Bound states of a tree with ten attractive vertices and three leads

The wires are BE, CD, DG, GH, GJ, HI, KL, LM of length 1; AB, AC, DF, JK of length 2. Half-infinite leads start at E (two of them) and F. A continuous ψ has the energy ∫ψ′² + Σαψ(vertex)², with α = −3/2 at C, F and I; α = −1 at A, B, D, H and K; α = −1/2 at J and L; α = 0 at E, G and M. Count the levels λ = −κ² below the continuum, and bound them.

Bounds on λ and κ are rounded outwards (lower ones down, upper ones up), and for the supersolution κ coth κℓ is rounded down and κ/sinh κℓ up. Percentages and factors come from the printed bounds, and are rounded up.

For given vertex values, named after the vertices, the least energy is approached with ψ linear on the wires and nearly constant on the leads:

B²/2 + 3D²/2 + E² − F² + 3G² + H² − I²/2 + J² + K²/2 + 3L²/2 + M² − AB − AC − 2BE − 2CD − DF − 2DG − 2GH − 2GJ − 2HI − JK − 2KL − 2LM
= (E − B)² − (1/2)(B + A)² + (1/2)(A − C)² − (1/2)(C + 2D)² − (F + D/2)² + (15/4)(D − 4G/15)² − (1/2)(I + 2H)² + 3(H − G/3)² + (12/5)(G − 5J/12)² + (7/12)(J − 6K/7)² + (1/14)(K − 14L)² − (25/2)(L + 2M/25)² + (27/25)M².

With five negative squares, there are exactly five negative levels.

Cutting every wire at its midpoint lowers all levels, and forcing ψ = 0 at a vertex's neighbours raises the lowest. Either way, each attractive vertex is left at the centre of a star, whose κ solves one equation.

vertex | cut star | pinned star
A | κ[2 tanh(κ)] = 1, κ ≤ 0.772 | unbound: Σ1/ℓ = 1 ≥ 1
B, K | κ[tanh(κ/2) + tanh(κ)] = 1, κ ≤ 0.888 | unbound: Σ1/ℓ = 3/2 ≥ 1
C | κ[tanh(κ/2) + tanh(κ)] = 3/2, κ ≤ 1.133 | unbound: Σ1/ℓ = 3/2 ≥ 3/2
D | κ[2 tanh(κ/2) + tanh(κ)] = 1, κ ≤ 0.745 | unbound: Σ1/ℓ = 5/2 ≥ 1
F | κ[1 + tanh(κ)] = 3/2, κ ≤ 0.88 | κ[1 + coth(2κ)] = 3/2, κ ≥ 0.705
H | κ[2 tanh(κ/2)] = 1, κ ≤ 1.044 | unbound: Σ1/ℓ = 2 ≥ 1
I | κ[tanh(κ/2)] = 3/2, κ ≤ 1.981 | κ[coth(κ)] = 3/2, κ ≥ 1.28
J | κ[tanh(κ/2) + tanh(κ)] = 1/2, κ ≤ 0.602 | unbound: Σ1/ℓ = 3/2 ≥ 1/2
L | κ[2 tanh(κ/2)] = 1/2, κ ≤ 0.723 | unbound: Σ1/ℓ = 2 ≥ 1/2

So −3.93 ≤ λ₁ ≤ −1.63.

For given vertex values, the least energy plus κ²∫ψ² is a quadratic form. Its matrix Q has the diagonal α + κ×(leads) + Σκ coth κℓ and the off-diagonals −κ/sinh κℓ. At κ = 1.57, (κ coth κℓ, κ/sinh κℓ) is (1.712, 0.683) for ℓ = 1; (1.575, 0.137) for ℓ = 2. Rounded down and applied to (1, 1, 1, 1, 1, 1, 3, 15, 50, 1, 1, 1, 1), Q gives

A: 2.150×1 − 0.137×(1 + 1) = 1.876
B: 2.287×1 − 0.137×1 − 0.683×1 = 1.467
C: 1.787×1 − 0.137×1 − 0.683×1 = 0.967
D: 3.999×1 − 0.683×(1 + 3) − 0.137×1 = 1.13
E: 4.852×1 − 0.683×1 = 4.169
F: 1.645×1 − 0.137×1 = 1.508
G: 5.136×3 − 0.683×(1 + 15 + 1) = 3.797
H: 2.424×15 − 0.683×(3 + 50) = 0.161
I: 0.212×50 − 0.683×15 = 0.355
J: 2.787×1 − 0.683×3 − 0.137×1 = 0.601
K: 2.287×1 − 0.137×1 − 0.683×1 = 1.467
L: 2.924×1 − 0.683×(1 + 1) = 1.558
M: 1.712×1 − 0.683×1 = 1.029

Such a positive vector with no negative row (a supersolution) makes Q positive semidefinite, so λ₁ ≥ −2.4649. In general Q has one negative pivot for each level below −κ². Take the pivots from A to M.

At κ = 1.56 they are 2.13, 2.26, 1.76, 3.71, 4.62, 1.62, 4.99, 2.31, 0.00081, 1.70, 2.26, 2.70, 1.53, and at 1.559 the negative one is I's −0.00032, so −2.4336 ≤ λ₁ ≤ −2.4304.
At κ = 0.844 they are 0.807, 1.00, 0.485, 0.721, 2.03, 0.099, 0.834, 0.503, −1.85, 0.415, 0.879, 1.05, 0.473, and at 0.843 the negative ones are I's −3.0 and K's −1.7, so −0.7124 ≤ λ₂ ≤ −0.7106.
At κ = 0.699 they are 0.580, 0.714, 0.138, −4.07, 1.70, 0.0026, 3.11, 1.04, −1.16, 1.15, 0.830, 0.790, 0.079, and at 0.698 the negative ones are D's −4.2, F's −0.00011 and I's −1.0, so −0.4887 ≤ λ₃ ≤ −0.4872.
At κ = 0.684 they are 0.558, 0.681, 0.091, −7.39, 1.62, −0.037, 3.45, 1.05, −1.16, 1.16, 0.811, 0.745, 0.00023, and at 0.683 the negative ones are D's −7.8, F's −0.040, I's −1.2 and M's −0.0059, so −0.4679 ≤ λ₄ ≤ −0.4664.
At κ = 0.452 they are 0.259, −0.045, 11.7, 1.68, −0.032, 3.14, 0.888, 0.082, −11.8, −0.349, 1.25, 0.884, 0.0098, and at 0.451 the negative ones are B's −0.050, E's −0.043, H's −0.081, J's −0.73 and M's −0.35, so −0.20431 ≤ λ₅ ≤ −0.20340.

Against those upper bounds, κ² of the deepest cut stars overstates the binding energies by at most 62%, 81%, a factor of 2.3, 70% and a factor of 3.9, and the supersolution, with κ set just above the numerical ground state's, overstates the first by at most 1.5%.

With R the inverse of the zero-energy form's matrix, changing one α by −1/Rᵥᵥ makes that form singular, and a level passes through zero.

vertex | α | Rᵥᵥ | the count becomes
A | −1 | 304/243 | 6 for α < −547/304 ≈ −1.80
B | −1 | −182/243 | 4 for α ≥ 61/182 ≈ 0.335
C | −3/2 | −182/243 | 4 for α ≥ −15/91 ≈ −0.165
D | −1 | 76/243 | 6 for α < −319/76 ≈ −4.20
E | 0 | 61/243 | 6 for α < −243/61 ≈ −3.98
F | −3/2 | −224/243 | 4 for α ≥ −93/224 ≈ −0.415
G | 0 | 35/54 | 6 for α < −54/35 ≈ −1.54
H | −1 | 197/486 | 6 for α < −683/197 ≈ −3.47
I | −3/2 | −92/243 | 4 for α ≥ 105/92 ≈ 1.14
J | −1/2 | 4/3 | 6 for α < −5/4
K | −1 | −14/27 | 4 for α ≥ 13/14 ≈ 0.929
L | −1/2 | −2/27 | 4 for α ≥ 13
M | 0 | 25/27 | 6 for α < −27/25 ≈ −1.08